A bulk donor with spin–orbit coupling along one axis, in a Zeeman field

In effective atomic units, H = ½p² + 0.6σ_yp_z − 0.2σ_z − 1/r, with Pauli matrices σ. Enclose E, the lowest level with L_z = m = 1 and even parity under z → −z combined with σ_z, in the 3D continuum.

Bounds, including intermediate ones, are rounded outwards (lower ones down, upper ones up). Gaps and percentages come from the printed numbers.

Without the attraction, H₀ has the lowest band ½p² − √((0.6p_z)² + 0.2²). At its minimum the spin makes an angle with the field whose cosine is 5/9, and the energy is E₀ = −0.6²/2 − 0.2²/0.72 = −53/225.

Absorbing the coupling into a matrix gauge field costs at most 0.36/2, so the diamagnetic inequality at m = 1 gives E ≥ −0.125 − 0.18 − 0.2 = −0.505. Giving 0.23p² to the attraction puts its lowest level in this sector, n = 2, at −0.125/0.46. Then the band of H₀ − 0.23p² starts at −0.6²/1.08 − 0.54·0.2²/0.72 = −109/300. Together, E ≥ −0.6351. From above, the trial function r e^(−λr) with nℓ, spin = 2p, ↑ has ⟨H⟩ = 0.5λ² − 0.5λ − 0.2, and λ = 0.5 gives E ≤ −0.325.

To prove E ≥ ε, show that H − ε has no negative eigenvalue. For a share t of the kinetic energy, write H − ε = [t(p² + λ²)/2 − 1/r] + W. The bracket is diagonal in the Sturmians, which are Coulomb functions with the common exponent λ and ⟨1/r⟩ = 1. Its entries are tλn − 1, with n = radial nodes + ℓ + 1, so only the first few are negative. If W ≥ 0, then W ≥ WP(PWP)⁻¹PW for any projector P (Aronszajn), and with P on a few Sturmians that leaves a finite matrix. For one function φ, with w = ⟨s, Wφ⟩ on each Sturmian s, the determinant changes sign, so that one negative eigenvalue is lifted, if ⟨φ, Wφ⟩ + Σw²/(tλn − 1) < 0. Sturmians left out of a table have w = 0.

Take t = 0.39, λ = 1 and ε = −0.53. Then the band of H₀ − 0.195p² starts at −0.6²/1.22 − 0.61·0.2²/0.72 ≥ −0.32898. That is at least ε + tλ²/2 = −0.335, so W ≥ 0. For the single Sturmian φ with nℓ, spin = 2p, ↑,
  Wφ = [1.22/r + 0.03 + 0.6σ_yp_z − 0.2σ_z]φ.
The table has each operator's element between s and φ at λ = 1. By scaling, w is their sum with the weights 0.03, 0.6 and −0.2, plus 1.22 for s = φ.
s (nℓ, spin) | overlap | σ_yp_z | σ_z | w | tλn − 1 | w²/(tλn − 1)
2p, ↑ | 2 | 0 | 2 | 0.8800 | −0.22 | −3.520
3p, ↑ | −1 | 0 | −1 | 0.1700 | 0.17 | 0.1700
3d, ↓ | 0 | −1 | 0 | −0.6000 | 0.17 | 2.118
The last column and ⟨φ, Wφ⟩ = 0.8800 add up to −0.35 < 0. That lifts the bracket's only negative entry, so E ≥ −0.53.

Now P takes all Sturmians with n ≤ N. The upper bound is Rayleigh–Ritz's in the same shells, with its own λ, and both are checked in interval arithmetic.
N | functions | λ | t | lower | upper | gap/binding | seconds, given λ
2 | 1 | 0.95 | 0.41 | −0.53 | −0.325 | 1.4 | 0.009
3 | 3 | 0.85 | 0.34 | −0.436 | −0.362 | 0.49 | 0.009
4 | 6 | 0.85 | 0.31 | −0.412 | −0.3767 | 0.24 | 0.009
6 | 15 | 0.85 | 0.27 | −0.3872 | −0.38417 | 0.020 | 0.009
8 | 28 | 0.85 | 0.27 | −0.385273 | −0.385097 | 0.0012 | 0.01
11 | 55 | 0.85 | 0.27 | −0.38517665 | −0.3851748 | 1.2e-5 | 0.01
15 | 105 | 0.85 | 0.27 | −0.3851758586 | −0.3851758542 | 2.9e-8 | 0.02
The binding energy obeys 0.1496202986 ≤ E₀ − E ≤ 0.1496203031, and relative gaps use its lower end. The earlier lower bounds fall short of the best upper one by 80% (diamagnetic inequality), 167% (shared kinetic energy) and 96.8% (one-function projection).

Perturbation theory from −1/8 adds −0.2 at first order, and −0.18 (ℓ = 2) at second order. Its total, −0.505, is below the best lower bound by 80% of the binding energy.

Keeping only the lowest angular momenta, at N = 11 and the same λ, with t searched afresh:
max ℓ | its weight in ψ at N = 15 (uncertified) | lower | upper
1 | 0.6863 | −0.54 | −0.324
2 | 0.1280 | −0.435 | −0.362
3 | 0.1466 | −0.412 | −0.3769
4 | 0.0215 | −0.3899 | −0.3824
5 | 0.0146 | −0.3871 | −0.38435

The best Ritz function's moments (uncertified), with the first trial's in brackets, are ⟨1/r⟩ ≈ 0.296 (0.250), ⟨r⟩ ≈ 4.21 (5.00), ⟨σ_yp_z⟩ ≈ −0.327 (0) and ⟨σ_z⟩ ≈ 0.697 (1.00).

Other levels, bounded the same way:
sector | level | lower | upper | level − E ≥ | ≤
m = 0, even parity | 1 | −0.81586 | −0.81585 | −0.43069 | −0.43067
m = 0, odd parity | 1 | −0.61832 | −0.61830 | −0.23315 | −0.23312
m = 1, odd parity | 1 | −0.35280 | −0.35279 | 0.03237 | 0.03239

The sector's lowest level of H + gσ_z is concave in g, and its slope is the mean ⟨σ_z⟩. So the chords between lower bounds at ±g and E ≤ −0.3851758542 enclose that mean.
g | lower at g | lower at −g | mean ≥ | ≤
0.06 | −0.3478616415 | −0.4304612326 | 0.62 | 0.76
0.006 | −0.3810336900 | −0.3893976555 | 0.690 | 0.704
0.0006 | −0.3847580050 | −0.3855945085 | 0.6964 | 0.6978